Dicke model of 10 qubits

N = 10 qubits with Pauli matrices X, Y, Z couple to an untruncated mode through q = a + a† and y = ΣXᵢ/√N. In units of a's quantum,
H = a†a + 0.125ΣZᵢ + 0.6qy.
Enclose the ground energy E over all spin sectors, and ⟨q²⟩.

Bounds are rounded outwards (lower ones down, upper ones up), and product states' energies are rounded up. Gaps come from the printed numbers.

With |A|² = A†A, a†a = |a − a†|²/4 + q²/4 − 1/2, so the commuting coordinates x = (q, y) have the potential xᵀKx/4, with K = [1, 1.2; 1.2, 0]. The qubits' splitting is Δ = 0.25. If their total spin were an oscillator (Holstein–Primakoff), the squared frequencies would be the eigenvalues of diag(1, 0.25)(K + diag(0, 0.25)), so z² − 1.0625z − 0.2975 = 0 and z ≈ −0.230, 1.29. A negative root means that ⟨X⟩ = 0 is unstable at large N, so there is no estimate. A product state with ⟨X⟩ = 0.985, and each mode in its best Gaussian state, gives E ≤ −3.70850. Ritz's method on 891 permutation-symmetric states about ⟨X⟩ = 0 gives E ≤ −3.71338, a gain of C ≈ 0.00488.

From below, subtract |A|²/4 for one operator A on each mode and each qubit, as if the ground state were a Gaussian in x.
For a: A = (a − a†) + 0.998q + 1.198y. Its commutator leaves (0.998 − 1)/2 = −0.001.
For a qubit: A = −icY + 1.201(X − y/√10) + (0.058q + 0.075y)/√10. Its own X has the weight 1.201 + (0.075 − 1.201)/10 = 1.0884, so c = 0.25/1.0884 ≈ 0.229695 makes the commutator supply 0.125Z. In the sum over the group, Σ(X − y/√N)² = N − y² and its cross terms cancel, so the group costs 10(c² + 1.201²)/4 ≤ 3.73791.
Let W's rows be the linear forms in x that end each A. What is left of K is
K + diag(0, 1.201²) − WᵀW = [0.000632, 0.000046; 0.000046, 0.001572].
That is positive semidefinite, with the nonzero pivots 6.3e-4, 0.0016, so E ≥ −0.001 − 3.73791 = −3.73891.

With more digits, and with parts of W left out:
restriction | lower bound | gap/C | time
no x in the mode's A (adiabatic) | −4.209 | 102 | 8 ms
W diagonal | −4.216 | 103 | 7 ms
no q in the qubits' A | −3.734 | 4.2 | 8 ms
no y in the mode's A | −4.191 | 98 | 9 ms
no restriction | −3.73304 | 4.0 | 8 ms

Re-optimized squares give H + 0.01q² ≥ −3.58997 and H − 0.01q² ≥ −3.88784. Subtracting E ≤ −3.71338 and dividing shows 12.341 ≤ ⟨q²⟩ ≤ 17.446 in the ground state, where a's vacuum has 1.

With one thing changed, and C taken afresh in each row:
change | product state's ⟨X⟩ | its energy | oscillator estimate | E | gap/C
mode–qubit couplings × 0.25 | 0 | −1.250000 | −1.270331 | [−1.270039, −1.270008] | 0.0015
× 0.5 | 0.72 | −1.334 | unstable | [−1.417, −1.398] | 0.30
× 0.75 | 0.951 | −2.217 | unstable | [−2.261, −2.230] | 2.4
× 1.5 | 0.997 | −8.1482 | unstable | [−8.1594, −8.1494] | 8.3
× 2 | 0.999 | −14.42710 | unstable | [−14.43344, −14.42754] | 13
each N × 4 | 0.985 | −14.8340 | unstable | [−14.8561, −14.8386] | 3.8
each N × 20 | 0.985 | −74.1700 | unstable | [−74.1916, −74.1746] | 3.7